The binding threshold of a Hulthén potential with exponential terms

(a) A particle in three dimensions has H = −∇² + V with V = gP and P = −1/(e^r − 1) + e^(−2r) (ħ²/2m = 1). Enclose the coupling g* > 0 above which it has a negative level.
(b) As in (a), with P = −1/(e^r − 1) + (3/2)e^(−2r).
(c) As in (a), with P = −1/(e^r − 1) + 2e^(−2r).

Bounds are rounded outwards (lower ones down, upper ones up). Gaps and percentages come from the rounded numbers as printed.

(a) A lowest bound state would be nodeless, and so lie among s states. On u = rψ, with u(0) = 0, H acts as −u″ + Vu. Put z = 1 − e^(−r) ∈ (0, 1), so that z′ = 1 − z and P = −1/z + 2 − 2z + z². For real W(r), integrating ‖u′ + Wu‖² by parts gives H = A†A + U, with A = d/dr + W and U = V + W′ − W² (it is enough to treat u that vanish near r = 0). As A†A ≥ 0, H ≥ inf U, and a number lies under U if the difference can be written with no negative term. If U ≥ 0 at some g, nothing binds there or at any smaller g.

At g = 1, W = 1 − 1/z has
  W′ = 1/z² − 1/z and W² = 1/z² − 2/z + 1
  U = 1 − 2z + z² = (1 − z)² ≥ 0
so g* ≥ 1.

At g = 7/6, W = −1/z + 6/5 − 3z/5 + 2z²/5 has
  W′ = 1/z² − 1/z − 3/5 + 7z/5 − 4z²/5 and W² = 1/z² − 12/(5z) + 66/25 − 56z/25 + 33z²/25 − 12z³/25 + 4z⁴/25
  zU = 7/30 − 68z/75 + 98z²/75 − 143z³/150 + 12z⁴/25 − 4z⁵/25 = (1 − z)[(z − 3/4)²[(4/25)(z − 1/4)² + 9/25] + (4/75)(z − 11/16)²] ≥ 0
so g* ≥ 7/6.

Take u = (1 + z/8)φ with φ = z e^(−r/8). Averaging over the normalized φ², ⟨zⁿ⁺¹⟩/⟨zⁿ⟩ = 4(n + 3)/(4n + 13), so ⟨1/z²⟩ = 45/32, ⟨1/z⟩ = 9/8, ⟨z⟩ = 12/13, ⟨z²⟩ = 192/221, ⟨z³⟩ = 1280/1547 and ⟨z⁴⟩ = 6144/7735. Then
  kinetic = ⟨1/z² − 7/(4z) + 15/64 + 119z/256 + 289z²/4096⟩ = 45/32 − 63/32 + 15/64 + 357/832 + 51/832 = 135/832
  potential/g = ⟨−1/z + 7/4 − 97z/64 + 17z²/32 + 7z³/32 + z⁴/64⟩ = −9/8 + 7/4 − 291/208 + 6/13 + 40/221 + 96/7735 = −867/7280
so it binds once g > (135/832)/(867/7280) = 1575/1156, and g* ≤ 1575/1156 < 1.363.

So 1.166 ≤ g* ≤ 1.363, a gap of 16% of g* itself. Numerically (uncertified) g* ≈ 1.1980. On the same scale the lower bounds 1.000 and 1.166 miss it by 17% and 2.7%, and the upper by 14%.

(b) Put z = 1 − e^(−r) ∈ (0, 1), so that z′ = 1 − z and P = −1/z + 5/2 − 3z + 3z²/2.

At g = 1, W = 1 − 1/z has
  W′ = 1/z² − 1/z and W² = 1/z² − 2/z + 1
  U = 3/2 − 3z + 3z²/2 = (3/2)(1 − z)² ≥ 0
so g* ≥ 1.

At g = 7/6, W = −5/(6z) + 1/2 + z/3 has
  W′ = 5/(6z²) − 5/(6z) + 1/3 − z/3 and W² = 25/(36z²) − 5/(6z) − 11/36 + z/3 + z²/9
  z²U = 5/36 − 7z/6 + 32z²/9 − 25z³/6 + 59z⁴/36 = (1 − z)²[(59/36)(z − 16/59)² + 13/708] ≥ 0
so g* ≥ 7/6.

At g = 13/10, W = −1/z + 7/6 − 2z/3 + z²/2 has
  W′ = 1/z² − 1/z − 2/3 + 5z/3 − z² and W² = 1/z² − 7/(3z) + 97/36 − 23z/9 + 29z²/18 − 2z³/3 + z⁴/4
  zU = 1/30 − z/9 + 29z²/90 − 119z³/180 + 2z⁴/3 − z⁵/4 = (1 − z)[(1/4)z²(z − 5/6)² + (17/240)(z − 28/51)² + 11/918] ≥ 0
so g* ≥ 13/10.

Take u = (1 + z/10)φ with φ = z e^(−r/10). Averaging over the normalized φ², ⟨zⁿ⁺¹⟩/⟨zⁿ⟩ = 5(n + 3)/(5n + 16), so ⟨1/z²⟩ = 33/25, ⟨1/z⟩ = 11/10, ⟨z⟩ = 15/16, ⟨z²⟩ = 25/28, ⟨z³⟩ = 625/728 and ⟨z⁴⟩ = 9375/11284. Then
  kinetic = ⟨1/z² − 9/(5z) + 39/100 + 189z/500 + 441z²/10000⟩ = 33/25 − 99/50 + 39/100 + 567/1600 + 63/1600 = 99/800
  potential/g = ⟨−1/z + 23/10 − 251z/100 + 37z²/40 + 27z³/100 + 3z⁴/200⟩ = −11/10 + 23/10 − 753/320 + 185/224 + 675/2912 + 1125/90272 = −74899/902720
so it binds once g > (99/800)/(74899/902720) = 50778/34045, and g* ≤ 50778/34045 < 1.492.

So 1.300 ≤ g* ≤ 1.492, a gap of 14% of g* itself. Numerically (uncertified) g* ≈ 1.3271. On the same scale the lower bounds 1.000, 1.166 and 1.300 miss it by 25%, 12% and 2.0%, and the upper by 12%.

(c) Put z = 1 − e^(−r) ∈ (0, 1), so that z′ = 1 − z and P = −1/z + 3 − 4z + 2z².

At g = 1, W = 1 − 1/z has
  W′ = 1/z² − 1/z and W² = 1/z² − 2/z + 1
  U = 2 − 4z + 2z² = 2(1 − z)² ≥ 0
so g* ≥ 1.

At g = 5/4, W = −3/(4z) + 1/4 + z/2 has
  W′ = 3/(4z²) − 3/(4z) + 1/2 − z/2 and W² = 9/(16z²) − 3/(8z) − 11/16 + z/4 + z²/4
  z²U = 3/16 − 13z/8 + 79z²/16 − 23z³/4 + 9z⁴/4 = (1 − z)²[(9/4)(z − 5/18)² + 1/72] ≥ 0
so g* ≥ 5/4.

At g = 17/12, W = −1/z + 5/4 − z + 3z²/4 has
  W′ = 1/z² − 1/z − 1 + 5z/2 − 3z²/2 and W² = 1/z² − 5/(2z) + 57/16 − 4z + 23z²/8 − 3z³/2 + 9z⁴/16
  zU = 1/12 − 5z/16 + 5z²/6 − 37z³/24 + 3z⁴/2 − 9z⁵/16 = (1 − z)[(9/16)z²(z − 5/6)² + (41/192)(z − 22/41)² + 43/1968] ≥ 0
so g* ≥ 17/12.

Take u = (1 + z/5)φ with φ = z e^(−r/10). Averaging over the normalized φ², ⟨zⁿ⁺¹⟩/⟨zⁿ⟩ = 5(n + 3)/(5n + 16), so ⟨1/z²⟩ = 33/25, ⟨1/z⟩ = 11/10, ⟨z⟩ = 15/16, ⟨z²⟩ = 25/28, ⟨z³⟩ = 625/728 and ⟨z⁴⟩ = 9375/11284. Then
  kinetic = ⟨1/z² − 7/(5z) − 7/20 + 147z/250 + 441z²/2500⟩ = 33/25 − 77/50 − 7/20 + 441/800 + 63/400 = 111/800
  potential/g = ⟨−1/z + 13/5 − 71z/25 + 13z²/25 + 16z³/25 + 2z⁴/25⟩ = −11/10 + 13/5 − 213/80 + 13/28 + 50/91 + 375/5642 = −18573/225680
so it binds once g > (111/800)/(18573/225680) = 104377/61910, and g* ≤ 104377/61910 < 1.686.

So 1.416 ≤ g* ≤ 1.686, a gap of 18% of g* itself. Numerically (uncertified) g* ≈ 1.4842. On the same scale the lower bounds 1.000, 1.250 and 1.416 miss it by 33%, 16% and 4.6%, and the upper by 14%.